Temple and Schur bounds for Fe₄ as a triangle with a dangling site

All 4 sites are Fe³⁺ (s = 5/2). H = Σ J Sᵢ·Sⱼ over 4 bonds (model values, cm⁻¹):
J = 12 on 1–3
J = 10 on 1–2, 2–3, 3–4
Bound E(S), the lowest energy of total spin S, and find the ground state's spin.

Bounds are rounded outwards (lower ones down, upper ones up), and the squared elements w and the terms of Schur's sum are rounded up. Errors and differences come from the printed numbers.

With S(…) summing spins, H is H₀ = 10 S₁·S₂ + 10 S(1,2,4)·S₃ plus V = 2 S₁·S₃. If S(1,2) and S(1,2,4) have spins a and b, H₀ has Kambe's levels ε = 5 a(a+1) − 5 b(b+1) + 5 S(S+1) − 131.25. Also 2 S₁·S₃ ≥ −2×(5/2)×(5/2 + 1) = −17.5.

By Weyl, a sector's nth level is at least its nth ε − 17.5; ρ is this bound for n = 2. Its first Kambe state has ⟨H⟩ = η ≥ E, where each bond of V adds J × projection factors × the dot product of the groups it joins. V's squared elements w to other states follow from 6j symbols, and only nonzero ones are listed. Temple gives E ≥ η − Σw/(ρ − η) if η < ρ. The Schur complement gives E ≥ L if L < ρ and Σ w/(ε − 17.5 − L) ≤ η − L.

S = 2, 21 multiplets: (a, b) = (2, 9/2) at ε = −195, (1, 7/2) at −170, (3, 9/2) at −165, (2, 7/2) at −150, …
  η = −195 + 2×(2/9)×(−55/4) = −1810/9, between −201.112 and −201.111, and ρ = −187.5.
  To (1, 7/2) at −170: w = 2²×40/9 < 17.78
  To (3, 9/2) at −165: w = 2²×1375/336 < 16.37
  To (2, 7/2) at −150: w = 2²×125/324 < 1.544
  To (3, 7/2) at −120: w = 2²×5/84 < 0.2381
  Temple: E ≥ −201.112 − 35.9321/13.611 ≥ −203.76.
  Schur: L = −203.1 works, as 17.78/15.6 + 16.37/20.6 + 1.544/35.6 + 0.2381/65.6 ≤ 1.14 + 0.795 + 0.044 + 0.004 = 1.983 ≤ 1.988.

S = 3, 24 multiplets: (a, b) = (3, 11/2) at ε = −190, (2, 9/2) at −165, (4, 11/2) at −150, (1, 7/2) at −140, …
  η = −190 + 2×(3/11)×(−65/4) = −4375/22, between −198.8637 and −198.8636, and ρ = −182.5.
  To (2, 9/2) at −165: w = 2²×729/154 < 18.936
  To (4, 11/2) at −150: w = 2²×8125/4356 < 7.461
  To (3, 9/2) at −135: w = 2²×135/242 < 2.2315
  To (4, 9/2) at −95: w = 2²×50/2541 < 0.07871
  Temple: E ≥ −198.8637 − 28.70721/16.3636 ≥ −200.62.
  Schur: L = −200.21 works, as 18.936/17.71 + 7.461/32.71 + 2.2315/47.71 + 0.07871/87.71 ≤ 1.0693 + 0.2281 + 0.0468 + 0.0009 = 1.3451 ≤ 1.3463.

S = 1, 15 multiplets: (a, b) = (1, 7/2) at ε = −190, (2, 7/2) at −170, (0, 5/2) at −165, (1, 5/2) at −155, …
  η = −190 + 2×(1/7)×(−45/4) = −2705/14, between −193.215 and −193.214, and ρ = −187.5.
  To (2, 7/2) at −170: w = 2²×450/49 < 36.74
  To (0, 5/2) at −165: w = 2²×25/9 < 11.12
  To (1, 5/2) at −155: w = 2²×25/147 < 0.6803
  To (2, 5/2) at −135: w = 2²×80/441 < 0.7257
  Temple: E ≥ −193.215 − 49.266/5.714 ≥ −201.84.
  Schur: L = −197.63 works, as 36.74/10.13 + 11.12/15.13 + 0.6803/25.13 + 0.7257/45.13 ≤ 3.627 + 0.735 + 0.028 + 0.017 = 4.407 ≤ 4.415.

Diagonalization certifies −202.28818 ≤ E(2) ≤ −202.28817. Errors from that upper end, relative to η − E ≈ −201.111 + 202.28817 = 1.17717, with Schur and Ritz keeping the lowest Kambe states exactly:
  Weyl: ≥ −212.5 (867%)
  Temple: ≥ −203.76 (125%)
  1 state: ≥ −203.1 (69%), ≤ −201.111 (100%)
  2 states: ≥ −202.56 (23%), ≤ −201.72 (48%)
  3 states: ≥ −202.2953 (0.61%), ≤ −202.266 (1.9%)
  5 states: ≥ −202.2903 (0.18%), ≤ −202.276 (1.0%)
  9 states: ≥ −202.28820 (<0.01%), ≤ −202.28799 (0.015%)
Second-order perturbation theory, −201.111 − 17.78/25 − 16.37/30 − 1.544/45 − 0.2381/75 ≈ −202.41, is too low by 10% of η − E.

For other spins Weyl gives E(0) ≥ −192.5 from (0, 5/2), E(4) ≥ −192.5 from (4, 13/2), E(5) ≥ −167.5 from (5, 15/2), and no less for the rest. So S = 2 is lowest, by between −200.21 + 202.28817 = 2.07817 and −198.8636 + 202.28818 = 3.42458 cm⁻¹.